Replacing the long-range repulsion in a 12-dot piece of the triangular lattice by a short-range lower bound

The dots, with one orbital each, lie on a triangular grid:

 1   2       3   4
   5   6   7   8
 9  10  11
      12

The 20 nearest-neighbour bonds are 1–2, 3–4, 5–6–7–8, 9–10–11–12, 1–5, 2–5, 2–6, 3–7, 3–8, 4–8, 5–9, 5–10, 6–10, 6–11, 7–11 and 10–12. The Hamiltonian is H = −t Σ hᵢⱼ + U Σ nᵢ↑nᵢ↓ + Σ Vᵢⱼnᵢnⱼ, where hᵢⱼ = Σσ (c†ᵢσ cⱼσ + h.c.) hops along a bond. Here t = 1 and U = 20, so energies are in units of t. The last sum has each pair of dots once. At r spacings apart, Vᵢⱼ is 6/r rounded to 0.01.

E₀ is the lowest energy of this finite extended Hubbard model with three electrons. How much of the repulsion can a short-range model keep, while staying below it as an operator?

Bounds are rounded outwards (lower ones down, upper ones up), and the uniform repulsion W is rounded down. Errors come from the printed numbers.

Up to one-body terms the repulsion is ½Σᵢⱼ Vᵢⱼnᵢnⱼ, with Vᵢᵢ = U. Some of its rows are:
dot 1: 20.00, 6.00, 2.00, 1.50, 6.00, 3.46, 2.27, 1.66, 3.46, 3.00, 2.27, 2.00
dot 2: 6.00, 20.00, 3.00, 2.00, 6.00, 6.00, 3.46, 2.27, 3.00, 3.46, 3.00, 2.27
dot 3: 2.00, 3.00, 20.00, 6.00, 2.27, 3.46, 6.00, 6.00, 1.73, 2.27, 3.00, 2.00
dot 4: 1.50, 2.00, 6.00, 20.00, 1.66, 2.27, 3.46, 6.00, 1.38, 1.73, 2.27, 1.66
dot 5: 6.00, 6.00, 2.27, 1.66, 20.00, 6.00, 3.00, 2.00, 6.00, 6.00, 3.46, 3.00
dot 6: 3.46, 6.00, 3.46, 2.27, 6.00, 20.00, 6.00, 3.00, 3.46, 6.00, 6.00, 3.46

Put xᵢ = nᵢ − ρᵢ, with ρ = (0.35, 0.24, 0.24, 0.44, 0.27, 0.15, 0.08, 0.28, 0.14, 0.28, 0.23, 0.3) rounded from the density of H's numerical ground state, so that Σxᵢ = 0; all eigenvalues below are on such neutral vectors. If V − W is positive semidefinite on them, dropping ½x·(V − W)x can only lower the energy. This is Onsager's argument, and it leaves the repulsion W and a one-body potential. The simpler model's ground state, tried in the full H, also gives an upper bound. A uniform on-site W can be as large as V's least eigenvalue, 11.606, whose charge pattern is (0.13, −0.24, 0.22, −0.20, −0.15, 0.55, −0.53, 0.23, 0.18, −0.37, 0.12, 0.07). With W = 11.6, the dropped term's mean in H's numerical ground state is spread over V's eigenvectors as follows.

eigenvalue v | ⟨x²⟩ along it | ½(v − 11.6)⟨x²⟩
11.606 | 0.1815 | 0.001
12.133 | 0.2328 | 0.062
12.341 | 0.2719 | 0.101
13.131 | 0.2339 | 0.179
13.581 | 0.2932 | 0.290
14.050 | 0.2575 | 0.315
15.055 | 0.2398 | 0.414
16.667 | 0.2147 | 0.544
19.296 | 0.1277 | 0.491
23.109 | 0.0860 | 0.495
29.120 | 0.0201 | 0.176

A small semidefinite program then chooses, for each of three ranges, a W that is positive semidefinite on neutral vectors and makes that mean nearly least, and V − W ⪰ 0 is checked exactly after rounding. The longest-ranged W is not shown. The table has each entry where some W isn't 0.

dot or pair | V | W on-site | W up to one bond
1 | 20.00 | 13.72 | 16.61
2 | 20.00 | 12.63 | 15.75
3 | 20.00 | 13.74 | 15.36
4 | 20.00 | 12.86 | 16.57
5 | 20.00 | 11.74 | 15.52
6 | 20.00 | 9.96 | 14.21
7 | 20.00 | 7.93 | 15.20
8 | 20.00 | 13.85 | 14.82
9 | 20.00 | 14.23 | 14.90
10 | 20.00 | 11.85 | 15.40
11 | 20.00 | 12.28 | 15.23
12 | 20.00 | 13.82 | 16.49
1–2 | 6.00 | 0 | 2.61
1–5 | 6.00 | 0 | 2.26
2–5 | 6.00 | 0 | 2.03
2–6 | 6.00 | 0 | 1.38
3–4 | 6.00 | 0 | 2.30
3–7 | 6.00 | 0 | 1.64
3–8 | 6.00 | 0 | 1.48
4–8 | 6.00 | 0 | 2.00
5–6 | 6.00 | 0 | 1.47
5–9 | 6.00 | 0 | 1.95
5–10 | 6.00 | 0 | 1.90
6–7 | 6.00 | 0 | 1.55
6–10 | 6.00 | 0 | 1.36
6–11 | 6.00 | 0 | 1.39
7–8 | 6.00 | 0 | 1.69
7–11 | 6.00 | 0 | 1.94
9–10 | 6.00 | 0 | 2.05
10–11 | 6.00 | 0 | 1.81
10–12 | 6.00 | 0 | 2.20
11–12 | 6.00 | 0 | 2.42

Each interacting model's energy is certified by Cholesky factorization in every spin sector, in about 0.05 s. The best determinant found gives 0.001, which is 0.328 above the last row's upper bound. Errors are measured from that bound, as shares of this correlation energy.

W | largest eigenvalue of V − W | dropped term's mean in H's state | Σ⟨nᵢ↑nᵢ↓⟩ in the simpler model | E₀ ≥ | E₀ ≤ | lower bound's error
none (Hartree) | 29.12 | 15.592 | 0.32 | −19.320 | 7.428 | 5791%
uniform on-site | 17.52 | 3.068 | 0.02 | −3.812 | 0.243 | 1063%
on-site | 16.51 | 1.906 | 0.03 | −3.026 | 1.108 | 823%
up to one bond | 8.68 | 0.570 | 0.01 | −0.946 | −0.270 | 189%
up to two bonds | 2.97 | 0.191 | 0.01 | −0.523 | −0.322 | 60%
all of V | 0.00 | 0.000 | 0.01 | −0.328 | −0.327 | –

A lower bound loses the dropped mean plus whatever the simpler model gains by relaxing: in the row “on-site”, 1.906 + 0.793 = 2.699. Cutting V off in the fluctuations x, while keeping the one-body potential, isn't safe. Taking U alone or U and the bonds' Vᵢⱼ as W leaves least eigenvalues of −8.39 and −8.65 in V − W, and gives energies of about 5.307 and −0.088, both above E₀.